Band bottom of an orthorhombic array of antidots with space group Pbca

A particle in the infinite continuum has H = −∇²/(4π²) + V. The cell is spanned by perpendicular vectors of lengths 1, 0.8 and 1.25. With centres in fractional coordinates, V = 0.8 in cubes of side 0.24 (parallel to the axes) centred at (0.15, 0.65, 0.85), (0.15, 0.85, 0.35), (0.35, 0.15, 0.85), (0.35, 0.35, 0.35), (0.65, 0.65, 0.65), (0.65, 0.85, 0.15), (0.85, 0.15, 0.65) and (0.85, 0.35, 0.15); and V = 0 elsewhere. Bound its least energy E₀.

Bounds are rounded outwards (lower ones down, upper ones up), and each term in a sum's upper bound is rounded up. Percentage widths come from the printed numbers.

The cubes fill f = 8×0.24³ ≈ 0.110592 of the cell. So ⟨V⟩ ≈ 0.0884736, its variance is σ² ≈ 0.06295, and 0 ≤ E₀ ≤ 0.08848. Wave vectors are listed in the reciprocal basis, so exp(2πi G·r) is periodic for integers G = (h, j, l), and |G|² = h² + 1.5625j² + 0.64l². The ground state is periodic, and every wave but the constant has kinetic energy t = |G|² ≥ 0.64. Temple's bound is ⟨V⟩ − σ²/(0.64 − ⟨V⟩) ≥ −0.026, no better than min V. Capping all those t at 0.64 lowers H to 0.64 + V minus 0.64 times the projector on the constant. So E is a lower bound if 0.64 + V − E is positive, with harmonic mean at least 0.64. At E = 0.04045 that mean is 1/(0.110592/1.39955 + 0.889408/0.59955) ≈ 0.640009.

The Fourier coefficients are V(G) = V f F S, where F is the product of sin x/x at x = π × side × each Cartesian component of G, and S is the mean of exp(−2πi G·r) over the centres. Let w sum |V(G)|² over a set of equivalent G, so that by Parseval the w total σ². Among the first shells, it vanishes for (0, 0, 1), (1, 0, 0), (0, 1, 0), (1, 0, 1), (0, 1, 1) and (1, 1, 0). Off the constant, H ≥ t, so by the Schur complement any E below 0.64 with Σ w/(t − E) ≤ ⟨V⟩ − E is a lower bound. Try E = 0.07028, with F and w calculated from unrounded values:

G | count | t | F | S | w | w/(t − 0.07028) ≤
(0, 0, 2) | 2 | 2.56 | 0.774 | −0.309 | 0.000897 | 0.000361
(1, 1, 1) | 8 | 3.2025 | 0.733 | −0.203 | 0.001387 | 0.000443

The remaining 0.060666, or 96% of σ², has t ≥ 3.56 and adds at most 0.017385. The total, 0.018189, is under ⟨V⟩ − E ≥ 0.018193, so E₀ ≥ 0.07028, which beats 0.04045.

Now keep all waves below t = Λ, and write [g] for a function's matrix in them. Schur's bound subtracts ([V²] − [V]²)/(Λ − E) from [V]. Capping the kinetic energy at Λ replaces [V] by [1/(Λ + V − E)]⁻¹ − Λ + E, since a positive g is at least [1/g]⁻¹. Either way, E is a lower bound if t plus that matrix has no eigenvalue below E.

waves | Λ | Ritz (upper) | Schur | capped | width/(⟨V⟩ − E₀) | time
1 | 0.640 | 0.089 | −0.009 | 0.040 | 656% | 4 ms
15 | 2.56 | 0.089 | 0.063 | 0.068 | 281% | 5 ms
51 | 5.56 | 0.0842 | 0.0765 | 0.0771 | 95% | 10 ms
143 | 10.9 | 0.0816 | 0.0794 | 0.0794 | 29% | 40 ms
413 | 21.0 | 0.08110 | 0.08027 | 0.08029 | 11% | 0.3 s
987 | 38.6 | 0.08100 | 0.08063 | 0.08063 | 5.0% | 2.8 s

So 0.08063 ≤ E₀ ≤ 0.08100. The table's percentages take ⟨V⟩ − E₀ as 0.0074736. From 143 waves on, the width falls about as Λ^−1.4. The Ritz state has kinetic energy 0.0069, and 9.3% of its weight in the cubes, which fill 11%.

Second-order perturbation theory has Σw/t ≈ 0.000350 + 0.000433, plus at most 0.017042. Its energy, in [0.07064, 0.08770], isn't placed on either side of E₀ by these bounds.

At other strengths:

V scaled by | ⟨V⟩ | capped, one wave | E₀ from 413 waves
−1 | −0.08847 | −0.33105 | [−0.0983, −0.0971]
0.25 | 0.02212 | 0.01720 | [0.021574, 0.021629]
1 | 0.08847 | 0.04045 | [0.08029, 0.08110]
4 | 0.35389 | 0.05991 | [0.2498, 0.2593]